Bounds on ground-state correlations in the t–J model on the square lattice with diagonal bonds at n = 5/8

Spin-½ electrons move on an infinite two-dimensional lattice, and the operators c are projected so that no site is doubly occupied. The bond vectors, in the lattice basis, are of two types:
  α (sides): (1,0), (0,1), with t = −1, J = 1.5
  β (diagonals): (1,1), (1,−1), with t = −0.25, J = 0.09
Each site has eight bonds.

  H = Σ_bonds [−t T_ij + J(S_i·S_j − (1/4) n_i n_j)],

with T_ij = Σ_σ (c†_iσ c_jσ + h.c.), n_i = n_i↑ + n_i↓ and S_i the spin at i. There are n = 5/8 electrons per site, and e is the ground-state energy per site. What can be proved about ⟨S(00)·S(01)⟩ and ⟨T(00,01)⟩ and about other local means, in any ground state averaged over the translations and point symmetries of H? Sites are named by position, so 10 is the site at (1,0).

Bounds and proved ranges are rounded outwards (lower ends down, upper ends up), and a tiny safety margin can shift even round values. Percentages and ratios come from the printed numbers.

Averaging also over spin rotations changes none of the means bounded here. The state's expectation values (moments) have the given density, and obey four more kinds of constraint. Minimizing and maximizing a mean over all symmetric moments that do so is a semidefinite program, whose dual certifies the range.

Positivity: ⟨O†O⟩ ≥ 0 for every O on one bond, and for all linear combinations of the following. Operators are taken from windows: those of radius 0 to 3, counted in bonds, around the sites 00 01 02 10 11 hold 5, 19, 41 and 71 sites. The largest supplies c_i. That of radius 0 supplies S_i; n_i; c†_i c_j; c_i c_j; ñ_i c_j; S_i c_j; S_i S_j; S_i c_l; ñ_i c_l. Here a pair i, j is a bond; l is two bonds from i; ñ_i = n_i − 2/3. Adjoints and all spin components are included. Positivity is also imposed for all O on the sites 00 01 10 11. These involve 609 moments and give e ≥ −1.589.

Energy: a ground state lies below every trial state. Uncorrelated sites, filled at random, have energy −159/512. A Fermi sea with one fixed spin direction on each site (hardly any net spin) gives e ≤ −0.954. Separate strips holding 13/16 of the bonds, in matrix-product states of bond dimension 120, give e ≤ −1.243. So the moments' energy is held below −1.243.

Stationarity: ⟨[H, O]⟩ = 0 for every number-conserving O. A search among O of low degree gave no independent equations with no new moments.

Stability: the state is a ground state of H − μN for some chemical potential μ, so ⟨O†[H − μN, O]⟩ ≥ 0. This is imposed for linear combinations of one-site operators from the window of radius 0. Since μ is unknown, they have to conserve N. For Hermitian O it is the sum rule ⟨[O, [H, O]]⟩ ≥ 0:
  O = n(00) gives −4⟨T(00,01)⟩ − ⟨T(00,11)⟩ ≥ 0;
  O = Sᶻ(00) gives −⟨T(00,01)⟩ − 4⟨S(00)·S(01)⟩ − 0.25⟨T(00,11)⟩ − 0.24⟨S(00)·S(11)⟩ ≥ 0.

The table has the proved ranges as constraints are added, and then as some are weakened again.
constraints | ⟨S(00)·S(01)⟩ | ⟨T(00,01)⟩ | seconds
single bonds and energy | −0.469 to 0.105 | −0.751 to 0.301 | <0.1
positivity and energy | −0.261 to 0.008 | −0.498 to 0.006 | 5
+ stationarity | −0.261 to 0.008 | −0.498 to 0.006 | 5
+ stability | −0.261 to 0.008 | −0.498 to 0.006 | 5
all four, with the mean-field ceiling −0.954 | −0.261 to 0.088 | −0.498 to 0.056 | 4
no energy ceiling | −0.261 to 0.102 | −0.498 to 0.060 | 4
no energy ceiling and no stability | −0.261 to 0.157 | −0.498 to 0.498 | 4
For ⟨S(00)·S(01)⟩, stationarity leaves the range as it is. With no ceiling it is 1.3 times as wide, and there stability cuts 13% of the range. For ⟨T(00,01)⟩, stationarity leaves the range as it is. With no ceiling it is 1.1 times as wide, and there stability cuts 44% of the range.

With all constraints, the proved ranges are these, beside uncertified values.
mean | bonds apart | proved range | best trial state | mean field
⟨T(00,01)⟩ | 1 | −0.498 to 0.006 | −0.325 | −0.294
⟨T(00,11)⟩ | 1 | −0.472 to 0.363 | 0.033 | −0.113
⟨T(00,02)⟩ | 2 | −0.427 to 0.473 | 0.091 | 0.00005
⟨T(02,10)⟩ | 2 | −0.271 to 0.350 | 0.023 | 0.020
⟨S(00)·S(01)⟩ | 1 | −0.261 to 0.008 | −0.108 | −0.011
⟨S(00)·S(11)⟩ | 1 | −0.241 to 0.157 | 0.003 | −0.001
⟨S(02)·S(10)⟩ | 2 | −0.363 to 0.145 | 0.006 | −0.00007
⟨S(00)·S(02)⟩ | 2 | −0.365 to 0.157 | −0.011 | −0.097
⟨n(00) n(11)⟩ | 1 | 0.249 to 0.626 | 0.383 | 0.384
⟨n(00) n(01)⟩ | 1 | 0.260 to 0.626 | 0.359 | 0.347
⟨n(00) n(02)⟩ | 2 | 0.249 to 0.626 | 0.379 | 0.391

The sign of the spin correlation is left open for ⟨S(00)·S(01)⟩, ⟨S(00)·S(11)⟩, ⟨S(02)·S(10)⟩ and ⟨S(00)·S(02)⟩. The ranges exclude none of the mean-field values. The energy itself is known to 37% of the 0.932 gained over the uncorrelated sites: −1.589 ≤ e ≤ −1.243.